Three electrons on a ring with a lattice of two wells

Three electrons (ħ = m = 1) move in the continuum on a ring of circumference 8, with −4 ≤ x ≤ 4, in the potential v(x) = −2 cos(πx/2). They have the softened Coulomb repulsion w(r) = 1/√(r² + 0.0625) along the chord r = (8/π)|sin(πΔx/8)|. E is the lowest doublet without flux. What does a flux Φ of half a quantum do?

Bounds, including those on w and one-electron levels, are rounded outwards (lower ones down, upper ones up). Gaps come from the printed numbers.

The lowest one-electron levels are:
Φ | orbital | free wavenumber | energy to first order in v | certified at least
0 | 1 | 0 | 0 + 0 | −0.980
0 | 2, 3 | ±(1/4)π | 0.308 + 0 ± 1.000 | −0.968, 0.770
0 | 4, 5 | ±(1/2)π | 1.234 + 0 ± 0 | 0.974, 1.926
0 | 6, 7 | ±(3/4)π | 2.776 + 0 ± 0 | 2.849, 3.109
½ | 1, 2 | ±(1/8)π | 0.077 + 0 ± 0 | −0.974, −0.974
½ | 3, 4 | ±(3/8)π | 0.694 + 0 ± 0 | 0.858, 0.858
Dropping w gives E ≥ −2 × 0.980 − 0.968 = −2.928, and w ≥ w(8/π) ≥ 0.390 for each of three pairs raises that to −1.758.

A preliminary trial state gives E ≤ −0.24. Bazley's inequality w ≥ P[P(w + c)⁻¹P]⁻¹P − c holds for any projection P and shift c > 0. If P keeps the orbital products with energy under the cutoff −0.24 + 3c, all others stay at or above −0.24, and a finite matrix gives the bound. Projected singly, the pairs in the orbitals (1,1,2), even or odd under exchange, would trade means for harmonic means:
pair | number | ⟨w⟩ | 1/⟨1/(w + 0.3)⟩ − 0.3
(1,1) even | 1 | 1.232 | 0.733
(1,2) odd | 1.5 | 1.239 − 0.830 ≈ 0.409 | 0.408
(1,2) even | 0.5 | 1.239 + 0.830 ≈ 2.069 | 1.622
First order is about −2.928 + 1.232 + 1.5 × 0.409 + 0.5 × 2.069 ≈ −0.048. The cutoff 0.66 keeps 16 doublets and gives −0.462. The best trial state's main configurations in the first eight orbitals have these uncertified weights.
orbitals | energy | in that matrix's lowest state | in the best trial state
(1,1,2) | −2 × 0.980 − 0.968 = −2.928 | 0.9872 | 0.9378
(1,2,5) | −0.980 − 0.968 + 1.926 = −0.022 | 0.0107 | 0.0299
(1,3,4) | −0.980 + 0.770 + 0.974 = 0.764 | left out | 0.0109
(2,3,3) | −0.968 + 2 × 0.770 = 0.572 | 0.0021 | 0.0061
(2,4,4) | −0.968 + 2 × 0.974 = 0.980 | left out | 0.0050
(2,2,6) | −2 × 0.968 + 2.849 = 0.913 | left out | 0.0028
(1,1,6) | −2 × 0.980 + 2.849 = 0.889 | left out | 0.0022
all others | – | under 0.0005 | 0.0053

Rayleigh–Ritz gives upper bounds, and gaps are relative to w's effect, 2.67.
c | cutoff | states | lower | upper | gap | time
0.3 | 0.66 | 16 | −0.47 | −0.14 | 12% | 50 ms
1 | 2.76 | 44 | −0.35 | −0.22 | 4.9% | 60 ms
2 | 5.76 | 116 | −0.296 | −0.248 | 1.8% | 70 ms
5 | 14.76 | 452 | −0.269 | −0.258 | 0.41% | 0.23 s
10 | 29.76 | 1316 | −0.2626 | −0.2601 | 0.094% | 1.9 s
At the fixed cutoff 14.76, c = 0.25 gives −0.2922, c = 2.5 gives −0.2745, c = 5 gives −0.2687 and c = 5.5 gives only the omitted states' 14.76 − 3 × 5.5 = −1.74. Altogether −0.2626 ≤ E ≤ −0.2601.

The same method encloses the other states.
state | bound without w | main orbitals and weight | lower | upper | minus E
lowest quartet at Φ = 0 | −1.178 | (1,2,3), 99% | 0.60337 | 0.60351 | [0.86347, 0.86611]
lowest doublet at Φ = ½ | −2.922 | degenerate | −0.2448 | −0.2425 | [0.0153, 0.0201]
lowest quartet at Φ = ½ | −1.090 | degenerate | 0.71088 | 0.71104 | [0.97098, 0.97364]
The flux raises the ground state by between 0.0153 and 0.0201. The ground state is a doublet at both fluxes.

Other repulsions give:
w | ground state at Φ = 0 | at Φ = ½ | shift
0.1/√(r² + 0.0625) | doublet [−2.64052, −2.64035] | doublet [−2.63383, −2.63365] | [0.00652, 0.00687]
0.25/√(r² + 0.0625) | doublet [−2.21969, −2.21882] | doublet [−2.21166, −2.21083] | [0.00716, 0.00886]
0.5/√(r² + 0.0625) | doublet [−1.5422, −1.5367] | doublet [−1.5294, −1.5267] | [0.0073, 0.0155]
1.5/√(r² + 0.0625) | doublet [0.893, 0.905] | doublet [0.918, 0.931] | [0.013, 0.038]